# A lower bound from sets of anticommuting Pauli strings: the π electrons of the molecule C=[SiH]Cl

The molecule CH₃ClSi (SMILES C=[SiH]Cl). Bond lengths in Å: C–Si 1.75. We keep 4 electrons in 3 atom-centred combinations of RHF/def2-SVP orbitals, and freeze the other 36. They are 1 = p(C), 2 = p(Si), 3 = p(Cl). Only the Coulomb integrals (pp|qq) are kept, and the mean field of the others is included in h.

H = Σ h_pq E_pq + ½ Σ (pq|rs) (E_pq E_rs − δ_qr E_ps), where E_pq = a†_p↑ a_q↑ + a†_p↓ a_q↓. It is defined by these rounded integrals, in units of 5 millihartree, with h_pq = h_qp and (pq|rs) = (qp|rs) = (rs|pq). Any others are zero.
h11 = −202, h22 = −197, h33 = −273, h12 = −19, h13 = 4, h23 = −16
(11|11) = 114, (11|22) = 52, (11|33) = 32, (22|22) = 76, (22|33) = 46, (33|33) = 106

Proved bounds are rounded outwards, and the gaps between them come from the printed numbers. Means, estimates and other approximate numbers below are rounded one at a time, so a list of them can miss its exact total in the last digit, and one that shows as zero may just be small. The bounds and gains that are used to compare choices come from unrounded coefficients, so a proof with rounded ones can differ from them. Choices that are combined are tuned again together, so their gains do not simply add.

The aim is to bound the lowest energy E with two up and two down electrons from below, mainly by using which terms of H anticommute.

## Pauli strings

Give each spin orbital a qubit, and write a string as its 3 up qubits, a dot and its 3 down qubits. The Jordan–Wigner mapping turns an occupation into (1 − Z)/2, and a hop a†_p a_q + a†_q a_p into (XZ…ZX + YZ…ZY)/2, running from p to q. With fixed numbers of up and down electrons, exchanging X and Y in a half that has an even number of each, as all of ours do, leaves a string's mean unchanged, and so does exchanging the two halves, in a ground state that is even or odd under reversing all spins. So we may add up the coefficients of such equivalent strings, and later use whichever of them is convenient. Then E is the mean, in that ground state, of
−468 + 61 ZII·III + 61 IZI·III + 142 IIZ·III + 26 ZZI·III + 16 ZIZ·III + 28.5 ZII·ZII + 26 ZII·IZI + 16 ZII·IIZ + 23 IZZ·III + 19 IZI·IZI + 23 IZI·IIZ + 26.5 IIZ·IIZ − 38 XXI·III + 8 XZX·III − 32 IXX·III

Each string P has P² = 1, so 1 ± P = (1 ± P)²/2 is a square. Bounding every string by itself gives E ≥ −468 − 546 = −1014.

## A trial state

H is small enough to diagonalize numerically, so we use the ground state and its energy to choose a short trial state, allowing up to nine configurations and 36 determinants in all. For an upper bound, mix these configurations, where |↑↓2⟩ means a†_1↑ a†_2↓ a†_3↑ a†_3↓ acting on the vacuum, and so on:
φ1 = |↑↓2⟩ − |↓↑2⟩
φ2 = |202⟩
φ3 = |022⟩
φ4 = |↑2↓⟩ − |↓2↑⟩
φ5 = |2↑↓⟩ − |2↓↑⟩
The determinant |↑↓2⟩ has the energy −202 − 197 − 2·273 + 106 + 52 + 2·32 + 2·46 = −631. By the Slater–Condon rules, the lower triangle of ⟨φi|H + 631|φj⟩ is
φ1: 0
φ2: −38, 29
φ3: −38, 0, 57
φ4: 32, 0, 8, 132
φ5: −8, −32, 0, 38, 170
Take ψ = 20 φ1 + 15 φ2 + 9 φ3 − 5 φ4 + 4 φ5. Then ⟨ψ|H + 631|ψ⟩ = −33078 and ⟨ψ|ψ⟩ = 1188, so E ≤ −631 − 33078/1188 ≤ −658.84.

## Using the numbers of electrons

A term c P wastes |c| + c ⟨P⟩, which we work out, like the later slacks and sums of squares, from unrounded means. In ψ, the strings with only Z waste about 319.4, and the others waste 35.7. But the numbers of electrons are fixed, so
M↑ = 1 + ZII·III + IZI·III + IIZ·III
is zero. So we can add ½ (M B + B M) for any B, which is the product M B without the pairs of strings that anticommute. Each string in B adds its coefficient to all its products with a single Z, so it can reduce several of them at once. We can also subtract a product (1 ± P)(1 ± P′) of commuting strings, which is a square, and wastes little if one factor nearly vanishes in ψ. We let B have a constant, each single Z and each hop with a nonzero (pq|rr), and allow every product in which P and P′ are single Z, or are ZZ that share a Z. We expect good multiples to cancel the strings whose signs are wrong for ψ, and to leave large ones with the right sign, as the next step will need those. To find the multiples, we don't use ψ, but look ahead, and tune them for a high bound together with sets of anticommuting strings of any size, with a small penalty on the products. We keep those multiples throughout, though others may suit single strings or pairs better. With multiples that were tuned numerically, together with anticommuting sets, adding
M↑ (−37.5 − 4.5 ZII·III − 4.5 IZI·III − 18.5 IIZ·III − 19 III·ZII − 19 III·IZI − 4 III·IIZ)
and subtracting
22.5(1 + IIZ·III)(1 + III·IIZ) + 2.5(1 + ZZI·III)(1 + ZII·ZII) + 7(1 − ZIZ·III)(1 + ZII·ZII)
leaves the constant −565 and these strings.

| string | coefficient | mean in ψ |
| --- | --- | --- |
| IIZ·III | 37 | −0.93 |
| ZZI·III | 14.5 | −0.93 |
| ZII·IZI | −14.5 | 0.42 |
| XXI·III | −38 | 0.84 |
| XZX·III | 8 | −0.21 |
| IXX·III | −32 | 0.27 |

The products waste about 2.4. Now the strings with only Z waste about 12.0 and the others 35.7, and bounding each by itself gives E ≥ −565 − 144 = −709.

## Pairs of anticommuting strings

Two strings anticommute when the number of places at which they have different letters, neither of them I, is odd. If all the strings in A = Σ c P anticommute with each other, their cross terms cancel and A² = Σ c². So for any r ≥ √(Σ c²), r + A ≥ (r + A)²/2r ≥ 0, and the whole set costs r in place of Σ |c|. We take r to be that root, rounded up. A small term x that joins a large term z then adds only about x²/2z. So we expect a string whose mean is small to do best with a partner that is large and already has the right sign. A large string can be divided among several sets, and it is best divided in proportion to the sizes of its partners.

Searching numerically through the ten inequivalent pairs for the best bound, and then dropping any that add little, gives these.

| set | r | slack in ψ |
| --- | --- | --- |
| −14.5 ZII·IZI − 24.5 XXI·III | 28.47 | 1.82 |
| −13.5 XXI·III + 8 XZX·III | 15.7 | 2.65 |
| 37 IIZ·III − 23 IXX·III | 43.57 | 2.93 |
| 14.5 ZZI·III − 9 IXX·III | 17.07 | 1.15 |

Hence E ≥ −565 − 28.47 − 15.7 − 43.57 − 17.07 = −669.81.

## Larger sets

The same square shows that the means of anticommuting strings obey the uncertainty relation Σ ⟨P⟩² ≤ 1. The bound above, with its best shares, would be reached if each string had the mean −c/r of its set, or ±1 outside any set. A larger set can help only if those means break the relation. Repeat the numerical search, with sets of any size. Its result includes three larger sets. The table has those, and for comparison one random set, cut to its three largest strings. The last column is what each would add alone to the pairs' bound (computed, not proved).

| source | strings | means that reach the bound | their sum of squares | the same sum in ψ | gain |
| --- | --- | --- | --- | --- | --- |
| the search | ZII·IZI, III·XXI, III·IYY | 0.51, 0.86, 0.53 | 1.28 | 0.95 | 3.0 |
| the search | IIZ·III, XZX·III, IXX·III | −0.85, −0.51, 0.53 | 1.26 | 0.98 | 2.8 |
| the search | ZZI·III, XZX·III, IXX·III | −0.85, −0.51, 0.53 | 1.26 | 0.98 | 1.8 |
| random | ZII·IZI, XXI·III, XZX·III | 0.51, 0.86, −0.51 | 1.26 | 0.93 | 2.7 |

In full, that search gives these sets.

| set | r | slack in ψ |
| --- | --- | --- |
| 37 IIZ·III + 5.7 XZX·III − 12.9 IXX·III | 39.6 | 0.48 |
| 14.5 ZZI·III + 2.3 XZX·III − 5.1 IXX·III | 15.55 | 0.19 |
| −14.5 ZII·IZI − 38 III·XXI − 14 III·IYY | 43.02 | 1.23 |

Hence E ≥ −565 − 39.6 − 15.55 − 43.02 = −663.17.

## Result

So −663.17 ≤ E ≤ −658.84 is proved for this Hamiltonian. The window is 4.33 wide (about 22 millihartree). Diagonalizing in floating point gives E ≈ −658.99, which isn't part of the proof.

# The same method for one N–O σ bond and three lone pairs of methoxyamine with its O–N bond stretched to 2.95 Å

Methoxyamine (CH₅NO, SMILES CON), with its O–N bond stretched from 1.43 to 2.95 Å. We keep 8 electrons in 5 atom-centred combinations of RHF/6-31G* orbitals, and freeze the other 18. They are 1 = sp(O), 2 = sp(N), 3 = pz(O), 4 = p(O→N), 5 = p(N→O). Only the Coulomb integrals (pp|qq) and the larger exchange integrals (pq|pq) are kept, and the mean field of the others is included in h.

H = Σ h_pq E_pq + ½ Σ (pq|rs) (E_pq E_rs − δ_qr E_ps), where E_pq = a†_p↑ a_q↑ + a†_p↓ a_q↓. It is defined by these rounded integrals, in units of 10 millihartree, with h_pq = h_qp and (pq|rs) = (qp|rs) = (rs|pq). Any others are zero.
h11 = −445, h22 = −281, h33 = −391, h44 = −385, h55 = −258, h14 = −2, h15 = −2, h24 = −2, h25 = −2, h45 = −4
(11|11) = 87, (11|22) = 18, (11|33) = 73, (11|44) = 72, (11|55) = 20, (22|22) = 77, (22|33) = 18, (22|44) = 20, (22|55) = 61, (33|33) = 78, (33|44) = 68, (33|55) = 19, (44|44) = 74, (44|55) = 21, (55|55) = 65
(13|13) = 12, (14|14) = 12, (25|25) = 7, (34|34) = 4

The aim is to bound the lowest energy E with four up and four down electrons from below, mainly by using which terms of H anticommute.

## Pauli strings

Give each spin orbital a qubit, and write a string as its 5 up qubits, a dot and its 5 down qubits. With fixed numbers of up and down electrons, exchanging X and Y in a half that has an even number of each, as all of ours do, leaves a string's mean unchanged, and so does exchanging the two halves, in a ground state that is even or odd under reversing all spins. So we may add up the coefficients of such equivalent strings, and later use whichever of them is convenient. Then E is the mean, in that ground state, of
−1292.25 + 230.5 ZIIII·IIIII + 129 IZIII·IIIII + 182 IIZII·IIIII + 175 IIIZI·IIIII + 108 IIIIZ·IIIII + 9 ZZIII·IIIII + 30.5 ZIZII·IIIII + 30 ZIIZI·IIIII + 10 ZIIIZ·IIIII + 21.75 ZIIII·ZIIII + 9 ZIIII·IZIII + 36.5 ZIIII·IIZII + 36 ZIIII·IIIZI + 10 ZIIII·IIIIZ + 9 IZZII·IIIII + 10 IZIZI·IIIII + 27 IZIIZ·IIIII + 19.25 IZIII·IZIII + 9 IZIII·IIZII + 10 IZIII·IIIZI + 30.5 IZIII·IIIIZ + 32 IIZZI·IIIII + 9.5 IIZIZ·IIIII + 19.5 IIZII·IIZII + 34 IIZII·IIIZI + 9.5 IIZII·IIIIZ + 10.5 IIIZZ·IIIII + 18.5 IIIZI·IIIZI + 10.5 IIIZI·IIIIZ + 16.25 IIIIZ·IIIIZ − 4 XZZXI·IIIII − 4 XZZZX·IIIII − 4 IXZXI·IIIII − 4 IXZZX·IIIII − 8 IIIXX·IIIII + 12 XZXII·XZXII + 12 XZZXI·XZZXI + 7 IXZZX·IXZZX + 4 IIXXI·IIXXI

Bounding every string by itself gives E ≥ −1292.25 − 1351.25 = −2643.5.

## A trial state

H is small enough to diagonalize numerically, so we use the ground state and its energy to choose a short trial state, allowing up to nine configurations and 36 determinants in all. For an upper bound, mix these configurations, where |222↑↓⟩ means a†_1↑ a†_1↓ a†_2↑ a†_2↓ a†_3↑ a†_3↓ a†_4↑ a†_5↓ acting on the vacuum, and so on:
φ1 = |222↑↓⟩ − |222↓↑⟩
φ2 = |22220⟩
φ3 = |22202⟩
φ4 = |2↑2↓2⟩ − |2↓2↑2⟩
The determinant |222↑↓⟩ has the energy −2·445 − 2·281 − 2·391 − 385 − 258 + 87 + 77 + 78 + 4·18 + 4·73 + 2·72 + 2·20 + 4·18 + 2·20 + 2·61 + 2·68 + 2·19 + 21 − 2·12 − 12 − 7 − 4 = −1705. By the Slater–Condon rules, the lower triangle of ⟨φi|H + 1705|φj⟩ is
φ1: 0
φ2: −8, 37
φ3: −8, 0, 60
φ4: 4, 0, −4, 36
Take ψ = 10 φ1 + 2 φ2 + φ3 − φ4. Then ⟨ψ|H + 1705|ψ⟩ = −308 and ⟨ψ|ψ⟩ = 207, so E ≤ −1705 − 308/207 ≤ −1706.48.

## Using the numbers of electrons

A term c P wastes |c| + c ⟨P⟩, which we work out, like the later slacks and sums of squares, from unrounded means. In ψ, the strings with only Z waste about 880.7, and the others waste 56.3. But the numbers of electrons are fixed, so
M↑ = 3 + ZIIII·IIIII + IZIII·IIIII + IIZII·IIIII + IIIZI·IIIII + IIIIZ·IIIII
is zero. So we can add ½ (M B + B M) for any B, which is the product M B without the pairs of strings that anticommute. With multiples that were tuned numerically, together with anticommuting sets, adding
M↑ (−77.75 − 15 ZIIII·IIIII + 4.5 IZIII·IIIII − 15.5 IIZII·IIIII − 14.5 IIIZI·IIIII + 4 IIIIZ·IIIII − 19.25 IIIII·ZIIII − 5 IIIII·IZIII − 17.25 IIIII·IIZII − 16.75 IIIII·IIIZI − 7.75 IIIII·IIIIZ)
and subtracting
2.5(1 + ZIIII·IIIII)(1 + IIIII·ZIIII) + 14.25(1 + IZIII·IIIII)(1 + IIIII·IZIII) + 14(1 + IZIII·IIIII)(1 + IIIII·IIIIZ) + 2.25(1 + IIZII·IIIII)(1 + IIIII·IIZII) + 1.75(1 + IIIZI·IIIII)(1 + IIIII·IIIZI) + 2.25(1 + IIIIZ·IIIII)(1 + IIIII·IIIIZ) + 1.5(1 − ZZIII·IIIII)(1 − ZIIII·IIIIZ) + 0.5(1 + ZIIZI·IIIII)(1 − ZIIII·IZIII) + (1 − ZIIIZ·IIIII)(1 − ZIIII·IIIIZ) + 14.75(1 − ZIIII·IZIII)(1 − ZIIII·IIIIZ) + 2(1 − IZZII·IIIII)(1 + IZIII·IIIIZ) + 11.5(1 + IZIIZ·IIIII)(1 − IZIII·IIZII) + 9.25(1 + IZIIZ·IIIII)(1 − IZIII·IIIZI) + 2(1 − IZIII·IIZII)(1 − IZIII·IIIZI) + 2(1 − IIZIZ·IIIII)(1 − IIZII·IIIIZ)
leaves the constant −1643.5 and these strings.

| string | coefficient | mean in ψ |
| --- | --- | --- |
| ZIIII·IIIII | 45 | −1.00 |
| IZIII·IIIII | 7.25 | −0.99 |
| IIZII·IIIII | 1.5 | −1.00 |
| IIIIZ·IIIII | 0.5 | 0.00 |
| ZIIII·IIIIZ | 0.25 | 0.00 |
| IZIII·IIZII | 0.25 | 0.99 |
| IZIII·IIIIZ | 0.25 | −0.01 |
| IIIZI·IIIIZ | −4.75 | 0.94 |
| IIIIZ·IIIIZ | 3.25 | −0.93 |
| XZZXI·IIIII | −4 | 0.00 |
| XZZZX·IIIII | −4 | 0.00 |
| IXZXI·IIIII | −4 | −0.01 |
| IXZZX·IIIII | −4 | 0.10 |
| IIIXX·IIIII | −8 | 0.29 |
| XZXII·XZXII | 12 | 0.00 |
| XZZXI·XZZXI | 12 | 0.00 |
| IXZZX·IXZZX | 7 | 0.00 |
| IIXXI·IIXXI | 4 | 0.00 |

The products waste about 0.6. Now the strings with only Z waste about 2.1 and the others 56.3, and bounding each by itself gives E ≥ −1643.5 − 122 = −1765.5.

## Pairs of anticommuting strings

Searching numerically through the 62 inequivalent pairs for the best bound, and then dropping any that add little, gives these.

| set | r | slack in ψ |
| --- | --- | --- |
| 5.6 ZIIII·IIIII − 4 XZZXI·IIIII | 6.89 | 1.29 |
| 5.6 ZIIII·IIIII − 4 XZZZX·IIIII | 6.89 | 1.29 |
| 3.6 IZIII·IIIII − 4 IXZXI·IIIII | 5.39 | 1.86 |
| 3.65 IZIII·IIIII − 4 IXZZX·IIIII | 5.42 | 1.42 |
| 3.25 IIIIZ·IIIIZ − 3.2 IIIXX·IIIII | 4.57 | 0.61 |
| 16.9 ZIIII·IIIII + 12 XZXII·XZXII | 20.73 | 3.83 |
| 16.9 ZIIII·IIIII + 12 XZZXI·YZZYI | 20.73 | 3.83 |
| −2.2 IIIZI·IIIIZ + 2.2 IXZZX·IXZZX | 3.12 | 1.05 |
| −4.8 IIIXX·IIIII + 4.8 IXZZX·IXZZX | 6.79 | 5.40 |
| −2.55 IIIZI·IIIIZ + 2.5 IIXXI·IIXXI | 3.58 | 1.18 |
| 1.5 IIZII·IIIII + 1.5 IIXXI·IIYYI | 2.13 | 0.63 |

That leaves, outside any set,
0.5 IIIIZ·IIIII + 0.25 ZIIII·IIIIZ + 0.25 IZIII·IIZII + 0.25 IZIII·IIIIZ
whose sizes add up to 1.25, with a slack of about 1.50 in ψ.
Hence E ≥ −1643.5 − 6.89 − 6.89 − 5.39 − 5.42 − 4.57 − 20.73 − 20.73 − 3.12 − 6.79 − 3.58 − 2.13 − 1.25 = −1730.99.

## Larger sets

Repeat the numerical search, with sets of any size. Its result includes six larger sets. The table has the three with the largest r, and for comparison four random sets, cut to their three largest strings. The last column is what each would add alone to the pairs' bound (computed, not proved).

| source | strings | means that reach the bound | their sum of squares | the same sum in ψ | gain |
| --- | --- | --- | --- | --- | --- |
| the search | ZIIII·IIIII, XZZZX·IIIII, XZXII·XZXII, XZZXI·YZZYI | −0.81, 0.58, −0.58, −0.58 | 1.67 | 1.00 | 5.4 |
| the search | ZIIII·IIIII, XZZXI·IIIII, XZZZX·IIIII, XZXII·XZXII | −0.81, 0.58, 0.58, −0.58 | 1.67 | 1.00 | 3.6 |
| the search | IZIII·IIIII, IXZXI·IIIII, IXZZX·IXZZX | −0.67, 0.74, −0.71 | 1.50 | 0.98 | 1.3 |
| random | ZIIII·IIIIZ, XZZZX·IIIII, IXZZX·IXZZX | −1.00, 0.58, −0.71 | 1.84 | 0.00 | 0.1 |
| random | IZIII·IIIIZ, IXZXI·IIIII, IXZZX·IIIII | −1.00, 0.74, 0.74 | 2.10 | 0.01 | 0.2 |
| random | XZZXI·IIIII, XZXII·XZXII, IIXXI·IIYYI | 0.58, −0.58, −0.71 | 1.17 | 0.00 | 0.1 |
| random | IIIII·XZZZX, IIIII·IIIXX, IXZZX·IXZZX | 0.58, 0.71, −0.71 | 1.34 | 0.08 | 1.2 |

In full, that search gives these sets.

| set | r | slack in ψ |
| --- | --- | --- |
| 3.25 IIIIZ·IIIIZ − 0.5 XZZZX·IIIII − 4 IXZZX·IIIII − 3.6 IIIXX·IIIII | 6.31 | 1.85 |
| 13.1 ZIIII·IIIII − 4 XZZXI·IIIII − XZZZX·IIIII + 3.4 XZXII·XZXII | 14.15 | 1.05 |
| 31.9 ZIIII·IIIII − 2.5 XZZZX·IIIII + 8.2 XZXII·XZXII + 9.8 XZZXI·YZZYI | 34.46 | 2.56 |
| 7.25 IZIII·IIIII − 2.3 IXZXI·IIIII + 7 IXZZX·IXZZX | 10.34 | 3.18 |
| 1.5 IIZII·IIIII + 0.4 XZXII·XZXII + 0.7 IIXXI·IIYYI | 1.71 | 0.21 |
| −4.75 IIIZI·IIIIZ − 1.7 IXZXI·IIIII − 4.4 IIIYY·IIIII + 2.2 XZZXI·XZZXI + 3.3 IIXXI·IIYYI | 7.79 | 2.06 |

That leaves, outside any set,
0.5 IIIIZ·IIIII + 0.25 ZIIII·IIIIZ + 0.25 IZIII·IIZII + 0.25 IZIII·IIIIZ
whose sizes add up to 1.25, with a slack of about 1.50 in ψ.
Hence E ≥ −1643.5 − 6.31 − 14.15 − 34.46 − 10.34 − 1.71 − 7.79 − 1.25 = −1719.51.

## Result

So −1719.51 ≤ E ≤ −1706.48 is proved for this Hamiltonian. The window is 13.03 wide (about 130 millihartree). Diagonalizing in floating point gives E ≈ −1706.63, which isn't part of the proof.